# Squares that vanish on the high-spin state: the three half-filled orbitals of TiCH₃ with its Ti–C bond stretched to 3.40 Å, taken as a quartet

TiCH₃, with its Ti–C bond stretched from 2.11 to 3.40 Å. Bond lengths in Å: C–H5 1.10. We keep 3 electrons in 3 localized ROHF/def2-SVP orbitals of the quartet, and freeze the other 28. Half filled in the mean field: 1 = sp(C), 2 = d(Ti), 3 = d′(Ti).

H = Σ h_pq E_pq + ½ Σ (pq|rs) (E_pq E_rs − δ_qr E_ps), where E_pq = a†_p↑ a_q↑ + a†_p↓ a_q↓. It is defined by these rounded integrals, in millihartree, with h_pq = h_qp and (pq|rs) = (qp|rs) = (rs|pq). Any others are zero.
h11 = −776, h22 = −1202, h33 = −1202
(11|11) = 526, (11|22) = 182, (11|33) = 182, (22|22) = 677, (22|33) = 616, (33|33) = 677
(12|12) = 1, (13|13) = 1, (23|23) = 30
(22|12) = −1, (33|12) = 1
(13|23) = 1

Proved bounds are rounded outwards. Means, estimates and other approximate numbers below are rounded one at a time, so a list of them can miss its exact total in the last digit, and one that shows as zero may just be small.

The determinant |↑↑↑⟩, with every spin up, is the only one with its spin, so it is an exact eigenstate. Its energy is E₀ = −776 − 1202 − 1202 + 182 + 182 + 616 − 1 − 1 − 30 = −2232. Is it the lowest state of 3 electrons, and by how much? The aim is to decide that by writing H − E₀ as a sum of squares |A|² = A†A with nothing left over.

Diagonalizing in floating point finds no lower state, so try to prove that there is none.

## Which squares can appear

The squares must add up to zero in this state, so each A must annihilate it. Write E12 for E_pq with p = 1 and q = 2, n1 = E11 and T12 = E12 + E21. The state has no singlet pair to remove and no room to add one, so P_pp = a_p↓ a_p↑ and P_pq = a_q↓ a_p↑ + a_p↓ a_q↑ annihilate it, and so do their adjoints. No electron can move either, so E_pq − δ_pq annihilates it too. Operators that remove a triplet pair don't, so the repulsion of triplet pairs has to be disposed of in some other way. Between the pairs pq and rs it is (pr|qs) − (ps|qr), with the lower triangle
12: 181
13: 0, 181
23: 0, 0, 586

## Cancelling the triplet repulsion

Each electron has two partners, so for any symmetric matrix λ we may subtract λ(1) + λ(2) from the repulsion of every pair if we add 2 λ to h. With three orbitals, λ has just as many elements as the triplet matrix, and cancels it exactly. The diagonal needs λ_pp + λ_qq = (pp|qq) − (pq|pq), and the rest λ_pq = (pq|rr) − (pr|rq), where r is the third orbital:
λ11 = −112, λ22 = 293, λ33 = 293

What remains is H − E₀ = Σ M_xy P_x†P_y + f. Between the pairs pq and rs, M is half of (pr|qs) + (ps|qr) for the shifted repulsion:
P11: 750
P22: 1, 91
P33: 1, 30, 91
P12: 0, −1, 1, 1
P13: 0, 0, 0, 0, 1
P23: 0, 0, 0, 0, 1, 30
The one-electron part f vanishes in the high-spin state. With its highest level taken as zero, it is
f = 384 − 384 n1

## Paying for the one-electron part

Let N_s = Σ |P_pp|² + ½ Σ_{p<q} |P_pq|² count the singlet pairs. It equals (3.75 − S(S + 1))/2 for total spin S, and so does the same sum for the adjoints. Call the margin of a matrix the largest γ for which its quadratic form is still a sum of squares after subtracting γ N_s. It is the lowest eigenvalue between normalized pairs, which we round down and check exactly. M has the margin 1.9, but f favours pairing the electrons in its lowest eigenvectors, and has to be paid for first.

The squares of the adjoints supply one-electron terms. For different p, q and r,
P_pp P_pp† − P_pp† P_pp = 1 − n_p
P_pq P_pq† − P_pq† P_pq = 2 − n_p − n_q
P_pq P_pp† − P_pp† P_pq = −E_pq
P_rq P_rp† − P_rp† P_rq = −E_pq
So look for a symmetric Q with Σ Q_xy (P_y P_x† − P_x† P_y) = f, up to a multiple of the fixed number of electrons. Then what remains is Σ Q_xy P_y P_x† + Σ (M − Q)_xy P_x†P_y. The simplest solution pays for each level with its own P_pp, and for each hop with the P_pp of the lower of its two orbitals:
Q(P11, P11) = 384
Q has the margin 0 and M − Q has 1.9, so H − E₀ ≥ 1.9 N_s.

There are more unknowns than equations, so the other pairs can share the load. A numerical search for the largest total margin reaches about 1.9 (computed, not proved), and its rounded Q gains nothing over the simplest solution, so we keep the simplest one.

## Result

So it is proved that the multiplet with S = 3/2 is the only ground state of this Hamiltonian, as Hund's first rule would suggest, with the energy −2232 exactly, and that every other spin lies above it by at least the amount in the table. Only these orbitals take part, and they were optimized for one spin, so this doesn't settle the molecule's own spin.
The last column comes from diagonalizing in floating point, and isn't part of the proof.

| S | N_s | lower bound on its energy minus E₀ | computed |
| --- | --- | --- | --- |
| 1/2 | 1.5 | 2.85 | 3.0 |

# The same method for the three half-filled orbitals of CrCl at 2.16 Å, taken as a quartet

CrCl, with its nuclei 2.16 Å apart along z. We keep 3 electrons in 3 localized ROHF/def2-SVP orbitals of the quartet, and freeze the other 38. Half filled in the mean field: 1 = dxy(Cr), 2 = dx²−y²(Cr), 3 = dyz(Cr).

H = Σ h_pq E_pq + ½ Σ (pq|rs) (E_pq E_rs − δ_qr E_ps), where E_pq = a†_p↑ a_q↑ + a†_p↓ a_q↓. It is defined by these rounded integrals, in millihartree, with h_pq = h_qp and (pq|rs) = (qp|rs) = (rs|pq). Any others are zero.
h11 = −1842, h22 = −1827, h33 = −1805
(11|11) = 771, (11|22) = 724, (11|33) = 706, (22|22) = 747, (22|33) = 703, (33|33) = 759
(12|12) = 17, (13|13) = 29, (23|23) = 27

The determinant |↑↑↑⟩, with every spin up, is the only one with its spin, so it is an exact eigenstate. Its energy is E₀ = −1842 − 1827 − 1805 + 724 + 706 + 703 − 17 − 29 − 27 = −3414. Is it the lowest state of 3 electrons, and by how much? The aim is to decide that by writing H − E₀ as a sum of squares |A|² = A†A with nothing left over.

Diagonalizing in floating point finds no lower state, so try to prove that there is none.

## Which squares can appear

The state has no singlet pair to remove and no room to add one, so P_pp = a_p↓ a_p↑ and P_pq = a_q↓ a_p↑ + a_p↓ a_q↑ annihilate it, and so do their adjoints. Operators that remove a triplet pair don't, so the repulsion of triplet pairs has to be disposed of in some other way. Between the pairs pq and rs it is (pr|qs) − (ps|qr), with the lower triangle
12: 707
13: 0, 677
23: 0, 0, 676

## Cancelling the triplet repulsion

Each electron has two partners, so for any symmetric matrix λ we may subtract λ(1) + λ(2) from the repulsion of every pair if we add 2 λ to h. The diagonal needs λ_pp + λ_qq = (pp|qq) − (pq|pq), and the rest λ_pq = (pq|rr) − (pr|rq), where r is the third orbital:
λ11 = 354, λ22 = 353, λ33 = 323

What remains is H − E₀ = Σ M_xy P_x†P_y + f. Between the pairs pq and rs, M is half of (pr|qs) + (ps|qr) for the shifted repulsion:
P11: 63
P22: 17, 41
P33: 29, 27, 113
P12: 0, 0, 0, 17
P13: 0, 0, 0, 0, 29
P23: 0, 0, 0, 0, 0, 27
The one-electron part f vanishes in the high-spin state. With its highest level taken as zero, it is
f = 51 − 13 n1 − 38 n3

## Paying for the one-electron part

Let N_s = Σ |P_pp|² + ½ Σ_{p<q} |P_pq|² count the singlet pairs. It equals (3.75 − S(S + 1))/2 for total spin S, and so does the same sum for the adjoints. M has the margin 29.7, but f favours pairing the electrons in its lowest eigenvectors, and has to be paid for first.

The simplest solution pays for each level with its own P_pp, and for each hop with the P_pp of the lower of its two orbitals:
Q(P11, P11) = 13, Q(P33, P33) = 38
Q has the margin 0 and M − Q has 25.9, so H − E₀ ≥ 25.9 N_s.

A numerical search for the largest total margin reaches about 29.8 (computed, not proved), and its rounded Q is
Q(P22, P22) = 1, Q(P33, P33) = 25, Q(P13, P13) = 14, Q(P22, P33) = 5
Q has the margin 0 and M − Q has 29.7, so H − E₀ ≥ 29.7 N_s.

## Result

So it is proved that the multiplet with S = 3/2 is the only ground state of this Hamiltonian, as Hund's first rule would suggest, with the energy −3414 exactly, and that every other spin lies above it by at least the amount in the table. Only these orbitals take part, and they were optimized for one spin, so this doesn't settle the molecule's own spin.
The last column comes from diagonalizing in floating point, and isn't part of the proof.

| S | N_s | lower bound on its energy minus E₀ | computed |
| --- | --- | --- | --- |
| 1/2 | 1.5 | 44.55 | 61.9 |

# The same method for the three half-filled orbitals of CrCl at 5.55 Å, taken as a quartet

CrCl, with its nuclei 5.55 Å apart along z. We keep 3 electrons in 3 localized ROHF/def2-SVP orbitals of the quartet, and freeze the other 38. Half filled in the mean field: 1 = dxy(Cr), 2 = d′(Cr), 3 = dyz(Cr).

H = Σ h_pq E_pq + ½ Σ (pq|rs) (E_pq E_rs − δ_qr E_ps), where E_pq = a†_p↑ a_q↑ + a†_p↓ a_q↓. It is defined by these rounded integrals, in millihartree, with h_pq = h_qp and (pq|rs) = (qp|rs) = (rs|pq). Any others are zero.
h11 = −1873, h22 = −1893, h33 = −1874
(11|11) = 748, (11|22) = 707, (11|33) = 691, (22|22) = 747, (22|33) = 708, (33|33) = 749
(12|12) = 21, (13|13) = 28, (23|23) = 20

The determinant |↑↑↑⟩, with every spin up, is the only one with its spin, so it is an exact eigenstate. Its energy is E₀ = −1873 − 1893 − 1874 + 707 + 691 + 708 − 21 − 28 − 20 = −3603. Is it the lowest state of 3 electrons, and by how much? The aim is to decide that by writing H − E₀ as a sum of squares |A|² = A†A with nothing left over.

Diagonalizing in floating point finds no lower state, so try to prove that there is none.

## Which squares can appear

The state has no singlet pair to remove and no room to add one, so P_pp = a_p↓ a_p↑ and P_pq = a_q↓ a_p↑ + a_p↓ a_q↑ annihilate it, and so do their adjoints. Operators that remove a triplet pair don't, so the repulsion of triplet pairs has to be disposed of in some other way. Between the pairs pq and rs it is (pr|qs) − (ps|qr), with the lower triangle
12: 686
13: 0, 663
23: 0, 0, 688

## Cancelling the triplet repulsion

Each electron has two partners, so for any symmetric matrix λ we may subtract λ(1) + λ(2) from the repulsion of every pair if we add 2 λ to h. The diagonal needs λ_pp + λ_qq = (pp|qq) − (pq|pq), and the rest λ_pq = (pq|rr) − (pr|rq), where r is the third orbital:
λ11 = 330.5, λ22 = 355.5, λ33 = 332.5

What remains is H − E₀ = Σ M_xy P_x†P_y + f. Between the pairs pq and rs, M is half of (pr|qs) + (ps|qr) for the shifted repulsion:
P11: 87
P22: 21, 36
P33: 28, 20, 84
P12: 0, 0, 0, 21
P13: 0, 0, 0, 0, 28
P23: 0, 0, 0, 0, 0, 20
The one-electron part f vanishes in the high-spin state. With its highest level taken as zero, it is
f = 57 − 30 n1 − 27 n3

## Paying for the one-electron part

Let N_s = Σ |P_pp|² + ½ Σ_{p<q} |P_pq|² count the singlet pairs. It equals (3.75 − S(S + 1))/2 for total spin S, and so does the same sum for the adjoints. M has the margin 26.3, but f favours pairing the electrons in its lowest eigenvectors, and has to be paid for first.

The simplest solution pays for each level with its own P_pp, and for each hop with the P_pp of the lower of its two orbitals:
Q(P11, P11) = 30, Q(P33, P33) = 27
Q has the margin 0 and M − Q has 22.4, so H − E₀ ≥ 22.4 N_s.

A numerical search for the largest total margin reaches about 26.4 (computed, not proved), and its rounded Q is
Q(P11, P11) = 17, Q(P22, P22) = 2, Q(P33, P33) = 14, Q(P13, P13) = 15, Q(P11, P22) = 4, Q(P22, P33) = 3
Q has the margin 0 and M − Q has 25.9, so H − E₀ ≥ 25.9 N_s.

## Result

So it is proved that the multiplet with S = 3/2 is the only ground state of this Hamiltonian, as Hund's first rule would suggest, with the energy −3603 exactly, and that every other spin lies above it by at least the amount in the table. Only these orbitals take part, and they were optimized for one spin, so this doesn't settle the molecule's own spin.
The last column comes from diagonalizing in floating point, and isn't part of the proof.

| S | N_s | lower bound on its energy minus E₀ | computed |
| --- | --- | --- | --- |
| 1/2 | 1.5 | 38.85 | 61.5 |

# The same method for the three half-filled orbitals of NiAl²⁺ at 3.45 Å, taken as a quartet

NiAl²⁺, with its nuclei 3.45 Å apart along z. We keep 3 electrons in 3 localized ROHF/def2-TZVP orbitals of the quartet, and freeze the other 36. Half filled in the mean field: 1 = dxy(Ni), 2 = dz²(Ni), 3 = s(Ni).

H = Σ h_pq E_pq + ½ Σ (pq|rs) (E_pq E_rs − δ_qr E_ps), where E_pq = a†_p↑ a_q↑ + a†_p↓ a_q↓. It is defined by these rounded integrals, in millihartree, with h_pq = h_qp and (pq|rs) = (qp|rs) = (rs|pq). Any others are zero.
h11 = −2549, h22 = −2548, h33 = −1535, h23 = 27
(11|11) = 1044, (11|22) = 949, (11|33) = 414, (22|22) = 1041, (22|33) = 415, (33|33) = 325
(12|12) = 47, (13|13) = 8, (23|23) = 9
(11|23) = −17, (22|23) = −18, (33|23) = −3
(12|13) = −1

The determinant |↑↑↑⟩, with every spin up, is the only one with its spin, so it is an exact eigenstate. Its energy is E₀ = −2549 − 2548 − 1535 + 949 + 414 + 415 − 47 − 8 − 9 = −4918. Is it the lowest state of 3 electrons, and by how much? The aim is to decide that by writing H − E₀ as a sum of squares |A|² = A†A with nothing left over.

Diagonalizing in floating point finds no lower state, so try to prove that there is none.

## Which squares can appear

The state has no singlet pair to remove and no room to add one, so P_pp = a_p↓ a_p↑ and P_pq = a_q↓ a_p↑ + a_p↓ a_q↑ annihilate it, and so do their adjoints. Operators that remove a triplet pair don't, so the repulsion of triplet pairs has to be disposed of in some other way. Between the pairs pq and rs it is (pr|qs) − (ps|qr), with the lower triangle
12: 902
13: −16, 406
23: 0, 0, 406

## Cancelling the triplet repulsion

Each electron has two partners, so for any symmetric matrix λ we may subtract λ(1) + λ(2) from the repulsion of every pair if we add 2 λ to h. The diagonal needs λ_pp + λ_qq = (pp|qq) − (pq|pq), and the rest λ_pq = (pq|rr) − (pr|rq), where r is the third orbital:
λ11 = 451, λ22 = 451, λ33 = −45, λ23 = −16

What remains is H − E₀ = Σ M_xy P_x†P_y + f. Between the pairs pq and rs, M is half of (pr|qs) + (ps|qr) for the shifted repulsion:
P11: 142
P22: 47, 139
P33: 8, 9, 415
P12: 0, 0, 0, 47
P13: 0, 0, 0, −1, 8
P23: −1, −2, 13, 0, 0, 9
The one-electron part f vanishes in the high-spin state. With its highest level taken as zero, it is
f = 43 − 22 n1 − 21 n2 − 5 T23

## Paying for the one-electron part

Let N_s = Σ |P_pp|² + ½ Σ_{p<q} |P_pq|² count the singlet pairs. It equals (3.75 − S(S + 1))/2 for total spin S, and so does the same sum for the adjoints. M has the margin 15.9, but f favours pairing the electrons in its lowest eigenvectors, and has to be paid for first.

The simplest solution pays for each level with its own P_pp, and for each hop with the P_pp of the lower of its two orbitals:
Q(P11, P11) = 22, Q(P22, P22) = 21, Q(P22, P23) = 5
Q has the margin −2.2 and M − Q has 15.9, so H − E₀ ≥ 13.7 N_s.

A numerical search for the largest total margin reaches about 15.9 (computed, not proved), and its rounded Q is
Q(P11, P11) = 21, Q(P22, P22) = 20, Q(P33, P33) = 10, Q(P12, P12) = 11, Q(P22, P33) = 14, Q(P22, P23) = 3, Q(P33, P23) = 2
Q has the margin −0.9 and M − Q has 15.9, so H − E₀ ≥ 15 N_s.

## Result

So it is proved that the multiplet with S = 3/2 is the only ground state of this Hamiltonian, as Hund's first rule would suggest, with the energy −4918 exactly, and that every other spin lies above it by at least the amount in the table. Only these orbitals take part, and they were optimized for one spin, so this doesn't settle the molecule's own spin.
The last column comes from diagonalizing in floating point, and isn't part of the proof.

| S | N_s | lower bound on its energy minus E₀ | computed |
| --- | --- | --- | --- |
| 1/2 | 1.5 | 22.5 | 24.6 |